Josephson array at offset charge 1/2 on the simple cubic lattice: moment bootstrap

On the infinite simple cubic lattice, each site has a phase θ and an integer charge n = −i∂/∂θ. A site has 6 neighbours. With ν = n − 1/2 and θ_ij = θ_i − θ_j,
H = ½ Σ ν_i² + (1/8) Σ_⟨ij⟩ ν_i ν_j − (1/3) Σ_⟨ij⟩ cos θ_ij.
Bound the ground-state energy per site, e.

Bounds and proved ranges are rounded outwards (lower ends down, upper ends up). Gaps come from the rounded bounds.

A first lower bound is an uncertainty relation. Let C + iS = (1/3) Σ_j exp i(θ − θ_j) around a site, so that C² + S² ≤ 4. For A = ν − iS, A†A ≥ 0 reads ν² ≥ C − S². Using 2ν_i ν_j ≥ −ν_i² − ν_j², a site's energy is at least (1/8)ν² − ½C ≥ (1/8)C² − (3/8)C − 1/2, so e ≥ −25/32. Using instead ν² ≥ 1/4 and C ≤ 2 gives −31/32.

Trial states give the upper bounds −0.360 from a mean-field product with ⟨n⟩ = 0.50 and |⟨exp iθ⟩| = 0.80; −0.373 from a product of clusters of 4 sites.

The bootstrap works with the moments of a large periodic lattice's ground state, which stays a ground state when averaged over the space group, complex conjugation, the global phase and (θ, ν) → (−θ, −ν). Let 1 be a neighbour of site 0, and average over the choices. Products are Weyl-ordered. Then
e = ½⟨ν²⟩ + (3/8)⟨ν₀ν₁⟩ − ⟨cos(θ₀ − θ₁)⟩.
Minimizing this under constraints that the ground state obeys gives a lower bound. For any operators O, the matrix ⟨O†O′⟩ is positive (positivity), and ⟨[H, O]⟩ = 0 (stationarity). As no O can lower the energy, the matrix G(O, O′) = ½⟨O†[H, O′] + O′†[H, O]⟩ is positive too (stability). For example,
G(ν, ν) = ⟨cos(θ₀ − θ₁)⟩
G(exp(iθ), exp(iθ)) = 1/2

The first rung is positivity for the operators 1, ν₀, and ν_j and exp ±iθ_0j for the 6 neighbours j of site 0. Later rungs add stationarity and stability, which grow with the moments in use, and these groups of operators (not counting any that the first rung has):
phases (25 operators): exp iθ within two steps
far (78 operators): ν and exp iθ_ij on bonds with an end within one step
two-step (66 operators): exp iθ_ik for two-step paths ijk that contain site 0
doubles (102 operators): exp 2iθ_ij on bonds at site 0, and exp ±i(θ_ji + θ_jk) for paths ijk that contain site 0
kicks (38 operators): exp iθ_i times 1, ν_i, ν_j or exp iθ_ij on the same bonds
currents (24 operators): ν_i exp ±iθ_ij there
integers: ⟨O†N(N − 1)O′⟩ is positive for phase factors O, as N = n₀ or n₀ + n_j is a whole number
Each dual certificate is checked in interval arithmetic. Its residual is controlled by a priori bounds from ⟨ν²⟩ ≤ 9.8, which holds because e is at most the energy of n = 0.

Each row keeps the earlier constraints. Where there was a choice, the first column shows the gap that each candidate would leave, and the best was taken. Gaps to −0.373 are relative to the best trial state's gain over the state n = 0, which is 7/32 + 0.373 ≈ 0.592.
gap if added | added | moments | largest matrix | e ≥ | gap | seconds (other candidates excluded)
– | first rung | 10 | 20 | −0.520 | 25% | 0.02
phases 25%, far 21%, two-step 19%, doubles 16%, kicks 15%, currents 16%, integers 25%, stationarity 25%, stability 25% | kicks | 29 | 38 | −0.460 | 15% | 0.04
phases 13%, far 12%, two-step 14%, doubles 15%, currents 15%, integers 15%, stationarity 15%, stability 13% | far | 66 | 98 | −0.445 | 12% | 0.2
phases 12%, two-step 12%, doubles 12%, currents 10%, integers 12%, stationarity 12%, stability 12% | currents | 82 | 122 | −0.435 | 10% | 0.3
phases 10%, two-step 9.6%, doubles 9.1%, integers 10%, stationarity 10%, stability 10% | doubles | 242 | 224 | −0.427 | 9.1% | 2
phases 9.1%, two-step 8.4%, integers 9.1%, stationarity 9.0%, stability 9.1% | two-step | 374 | 290 | −0.423 | 8.4% | 7
phases 8.4%, integers 8.4%, stationarity 8.4%, stability 8.4% | stationarity | 374 | 290 | −0.423 | 8.4% | 8
phases 8.4%, integers 8.4%, stability 8.1% | stability | 1028 | 290 | −0.421 | 8.1% | 15
phases 8.1%, integers 8.1% | phases | 1086 | 290 | −0.421 | 8.1% | 18
– | integers | 1164 | 290 | −0.421 | 8.1% | 19
The last rung has 43 stationarity equations. Its gap is 10% without far, 9.1% without currents, 9.1% without doubles, 8.4% without stationarity, 8.4% without stability, 8.3% without two-step and still 8.1% without any one of kicks, integers or phases.

Some optimal moments of the first and last rungs follow. They are uncertified, and quantities at an optimum use their unrounded values. Extremizing a moment on the last rung, with the energy held below the best trial state's, proves a range for it. A dash marks a first-rung moment that isn't in e, or a range that wasn't calculated.
moment | first rung | last rung | proved range
⟨ν²⟩ | 0.41 | 0.60 | 0.50 to 0.97
⟨cos(θ₀ − θ₁)⟩ | 0.70 | 0.68 | 0.58 to 0.72
⟨ν₀ν₁⟩ | −0.07 | −0.10 | −0.46 to −0.03
⟨cos(2θ₀ − 2θ₁)⟩ | – | 0.210 | –
In all, −0.421 ≤ e ≤ −0.373. Fitted to the last rung's moments, the operator A ≈ ν₀ − 0.34i Σ_j sin θ_0j + 0.082i Σ_j sin 2θ_0j has ⟨A†A⟩ = 0.0013 before rounding, against 0.60 for its first term alone, so its square is a nearly tight constraint.

With kicks, far, currents, doubles and two-step added, at other Josephson couplings:
factor | e ≥ | trial state's e | ⟨ν²⟩
1/4 | −0.021 | 0.027 | −0.01 to 0.54
1/2 | −0.122 | −0.076 | 0.07 to 0.76
2 | −1.149 | −1.084 | 0.54 to 1.54
4 | −2.765 | −2.673 | 0.85 to 2.26